The ground-state spin of spins 3/2 on a gyroelongated triangular pyramid

All 7 sites have spin s = 3/2. H = Σ J Sᵢ·Sⱼ over 15 bonds:
J = 1 on 1–2, 1–3, 1–4, 1–5, 1–7, 2–3, 2–5, 2–6, 2–7, 3–4, 3–6, 3–7, 4–5, 4–6, 5–6
Without diagonalizing, which total spin from 1/2 to 21/2 has the least energy E(S)? M is the total Sᶻ.

Bounds are rounded outwards (lower ones down, upper ones up). Differences and the percentage come from the printed bounds.

Lieb–Mattis fails on the loop 1–2–3–1, with its 3 antiferromagnetic bonds. A best collinear state turns 2, 3, 4 down and frustrates 1–5, 1–7, 2–3, 3–4, 5–6, for an energy −33.75 + 2×11.25 = −11.25 and |M| = 3/2.

S(A) sums the spins on the sites A, and a ⊗ b → c gives the sizes of two spins and of their sum. In a coupled state Sᵢ acts as gᵢS(A) (projection theorem), with g = 1 at first. Joining A to B adds the energy K times the product S(A)·S(B), where K = Σ J gᵢgⱼ over the bonds between them:
  Align S(1,6) to 3: g = 1/2.
  Align S(2,4) to 3: g = 1/2.
  S(1,6) with S(2,4), 3 ⊗ 3 → 3: product (12 − 12 − 12)/2 = −6, K = 4×1×(1/2)×(1/2) = 1, energy −6; g scales by 1/2 and 1/2.
  S(1,2,4,6) with S₅, 3 ⊗ 3/2 → 3/2: product (3.75 − 12 − 3.75)/2 = −6, K = 4×1×(1/4) = 1, energy −6; g scales by (12 − 6)/3.75 = 8/5 and −3/5.
  S(1,2,4,5,6) with S₃, 3/2 ⊗ 3/2 → 1: product (2 − 3.75 − 3.75)/2 = −2.75, K = 4×1×(2/5) = 1.6, energy −4.4; g scales by 1/2 and 1/2.
  S(1…6) with S₇, 1 ⊗ 3/2 → 1/2: product (0.75 − 2 − 3.75)/2 = −2.5, K = 2×1×(1/5) + 1×(1/2) = 0.9, energy −2.25.
So min E ≤ −2×6 − 4.4 − 2.25 = −18.65, with S = 1/2. A matrix-product state certifies E(1/2) ≤ −19.366. Any sector with a lower bound above that is out.

Split H − 3M into solvable pieces, whose minima add up to a lower bound. M′ is a piece's own M:
  0.5 S(1,4,5)² − 1.5M′ is least at spin 1/2: 0.5×0.75 − 1.5×(1/2) = −0.375; likewise S(2,5,6)² and S(3,4,6)²
  0.5 S(1,2,3,7)² − 1.5M′ is least at spin 1: 0.5×2 − 1.5×1 = −0.5
The pieces' fields total 2×1.5 = 3 on 1…6; 1.5 on 7. The field missing on single spins costs at most 1.5×(3/2) = 2.25. Subtract the squares' s(s+1) terms, 24.375. The sum is −3×0.375 − 0.5 − 2.25 − 24.375 = −28.25, so at M = S, E(S) ≥ −28.25 + 3S. That reaches −19.366 at S ≈ 2.96, and excludes S ≥ 7/2.

A moment bound minimizes ⟨H⟩ requiring only ⟨O†O⟩ ≥ 0 for spin polynomials O of a given degree (at degree 3, scalars and vectors on connected sites), and that S² acts as S(S+1) in the moments used. Optimality adds two facts about a sector's lowest state: ⟨[H, Sᵢ·Sⱼ×Sₖ]⟩ = 0, and ⟨[O, [H, O]]⟩ ≥ 0 for O = Σ c Sᵢ·Sⱼ. Certified bounds on E(S) (costs are for S = 1/2), with a dash where one wasn't run:
S | multiplets | degree 1 (6 moments, <0.1 s) ≥ | degree 2 (56, <0.1 s) ≥ | + optimality (56, <0.1 s) ≥ | + degree 3 (347, 0.5 s) ≥ | trial ≤
1/2 | 210 | −24.358 | −19.837 | −19.770 | −19.515 | −19.366
3/2 | 364 | −23.907 | −19.269 | −19.192 | −18.911 | −18.833
5/2 | 426 | −22.384 | −17.471 | – | – | –
The spins not listed are already excluded.

Degree 1 removes none; degree 2 removes S = 3/2 and 5/2. E(1/2) is enclosed to 0.149 (0.77% of 19.366). So the ground state has S = 1/2, and not the collinear 3/2. The lowest level of another spin lies between −18.911 + 19.366 = 0.455 and −18.833 + 19.515 = 0.682 higher. In H − hM, no higher spin crosses before h = 0.455.

Uncertified, symmetrized ⟨Sᵢ·Sⱼ⟩ at S = 1/2 in the last relaxation (trial state in brackets), for one bond of each symmetry class: −0.87 (−0.91) on 1–2, −1.50 (−1.48) on 1–4, −1.22 (−1.17) on 1–7, −1.43 (−1.43) on 4–5.